Two qubits with YY coupling, and two modes with anisotropic and quadrature coupling

With Pauli matrices X, Y, Z and untruncated oscillators a and b, in units of a's quantum,
H = 0.25Y₁Y₂ + a†a + 0.5b†b + [(0.3X₂ + 0.15iY₂)a† + h.c.] + [0.5iY₁b† + h.c.].
Bound the ground energy E from below, by sums of squares and by constraints on the ground state's moments.

Bounds are rounded outwards (lower ones down, upper ones up). Gaps and percentages come from the printed numbers, unless stated otherwise.

H is real and commutes with Y₁ and X₁Z₂(−1)^(a†a + b†b). A Ritz state with up to 12 quanta gives E ≤ −0.83884839, which is S ≈ 0.589 below the uncoupled level at −0.250. Dropping the squares A†A with A = 0.3X₂ + 0.15iY₂ + a and 0.5A†A with A = iY₁ + b leaves −0.6125 + 0.09Z₂ + 0.25Y₁Y₂, so E ≥ −0.8783, a gap of 0.067 S.

Any other squares A†A may be dropped too, if what remains acts on the qubits alone. Letting A combine a, a†, b, b† and qubit operators of the same symmetry gives −0.8421, closing 92% of that gap. Further terms in A, the best pair first, with the runners-up in brackets:
Z₂a and Z₂a†: −0.83909, 99% closed (in their place, the pair with Y₁Y₂a would reach about −0.84015 and that with Z₂b −0.84203).
iY₁X₂a and iY₁X₂a†: −0.838879, 99.9% closed (in their place, the pair with Y₁Y₂a would reach about −0.838879 and that with Z₂b −0.839088).

Pruned and rounded, such a certificate is H = R + Σ Qᵢⱼvᵢ†vⱼ, with Q positive semidefinite and given by its lower triangle:
v = (iY₁, X₂, iY₂, iY₁Z₂, a, a†, b, Z₂a, Z₂a†),
Q = [0.547; −0.064, 0.118; 0.061, −0.056, 0.11; −0.046, 0.064, −0.061, 0.047; −0.025, 0.129, 0.041, 0.026, 0.491; −0.021, 0.029, −0.027, 0.021, 0.002, 0.011; 0.5, 0, 0, 0, 0, 0, 0.5; 0.016, 0.053, 0.115, −0.017, 0.01, 0.002, 0, 0.487; 0.021, −0.029, 0.027, −0.021, −0.002, −0.01, 0, −0.002, 0.011].
Expanding reproduces H's terms with oscillators, here up to adjoints:
X₂a: 0.129 + 0.029 + 0.115 + 0.027 = 0.3
iY₂a: −0.053 − 0.029 − 0.041 − 0.027 = −0.15
iY₁b: −0.5
a†a: 0.491 + 0.011 + 0.487 + 0.011 = 1
b†b: 0.5
iY₁a: 0.025 − 0.021 + 0.017 − 0.021 = 0
iY₁Z₂a: −0.016 + 0.021 − 0.026 + 0.021 = 0
a²: 0.002 − 0.002 = 0
Z₂a²: −0.002 + 0.002 = 0
Z₂a†a: 2·0.01 − 2·0.01 = 0
What remains is R = −0.844, so E ≥ −0.844. This short version closes 87% of the first gap.

Allowing every A that is linear in the oscillators is the same as minimizing ⟨H⟩ over moments of degree 2 with all ⟨A†A⟩ ≥ 0, and gives −0.838879. An eigenstate also has ⟨[H, O]⟩ = 0, which that optimum violates. For example, with shares from unrounded bounds:
[H, X₂a] = −0.3 + 0.15Z₂ − X₂a − 0.5iY₁Z₂a − 0.3(Z₂a² − Z₂a†a) has the mean 6.4e-4. Imposed alone, it closes under 1% of what is left.
[H, iY₂a] = 0.15 − 0.3Z₂ − iY₂a − 0.6(Z₂a² + Z₂a†a) has the mean 6.0e-4. Imposed alone, it closes under 1% of what is left.
[H, iY₁Z₂a] = −0.15iY₁X₂ + 0.3Y₁Y₂ − 0.5X₂a − iY₁Z₂a + 0.3i(Y₁X₂a² − Y₁X₂a†a) + 0.6(Y₁Y₂a² + Y₁Y₂a†a) has the mean −2.3e-4. Imposed alone, it closes under 1% of what is left.
A ground state has ⟨O†[H, O]⟩ ≥ 0 as well, since O cannot lower its energy. The cases that limit the fourth moments are
O = a²: ⟨0.6X₂a†²a + 0.3iY₂a†²a + 2a†²a²⟩ ≤ 0.
O = ab: ⟨0.5iY₁a†b†a + 0.3X₂a†b†b + 0.15iY₂a†b†b + 1.5a†b†ab⟩ ≤ 0.
O = b²: ⟨iY₁b†²b + b†²b²⟩ ≤ 0.

In the table O runs over the products whose commutator fits the degree, and ⟨Oᵢ†[H, Oⱼ]⟩ is a positive matrix. A row keeps the bound from a subset of its constraints if that came out higher.
constraints | moments | lower bound | gap/S | time
degree 2: squares | 32 | −0.838879 | 5.2e-5 | 20 ms
and [H, O] | 32 | −0.838875 | 4.5e-5 | 20 ms
and O†[H, O] | 32 | −0.838875 | 4.5e-5 | 50 ms
degree 4: squares alone | 145 | −0.838879 | 5.2e-5 | 0.1 s
and O†[H, O] for O = a², ab, b² | 145 | −0.83884841 | 3.4e-8 | 0.1 s
and [H, O] | 145 | −0.83884841* | 3.4e-8 | 0.1 s
and O†[H, O] | 145 | −0.83884841* | 3.4e-8 | 0.3 s
*Proved, but the solver was too inaccurate to tell whether these constraints give more.
Squares of degree 4 alone gain nothing, as their quartic terms cannot cancel. The solver's residuals are bounded with the ground state's ‖aᵏψ‖ ≤ 0.45ᵏ and ‖bᵏψ‖ ≤ 1, which follow from taking those powers for O. Maximizing ⟨H⟩ under the last row's constraints gives E ≤ −0.8388483 with no trial state.

With ⟨H⟩ held below the Ritz bound, the sixth row encloses these moments of the equal mixture of ground states:
moment | first row's optimum (uncertified) | proved
⟨Y₁Y₂⟩ | −0.884 | [−0.8837, −0.8836]
⟨X₂a⟩ | −0.223 | [−0.2228, −0.2227]
⟨iY₂a⟩ | 0.180 | [0.1797, 0.1798]
⟨iY₁b⟩ | 1.000 | [0.9999, 1.0001]
⟨a²⟩ | 0.040 | [0.0398, 0.0399]
⟨a†a⟩ | 0.070 | [0.0696, 0.0697]
⟨b†b⟩ | 1.000 | [0.9999, 1.0001]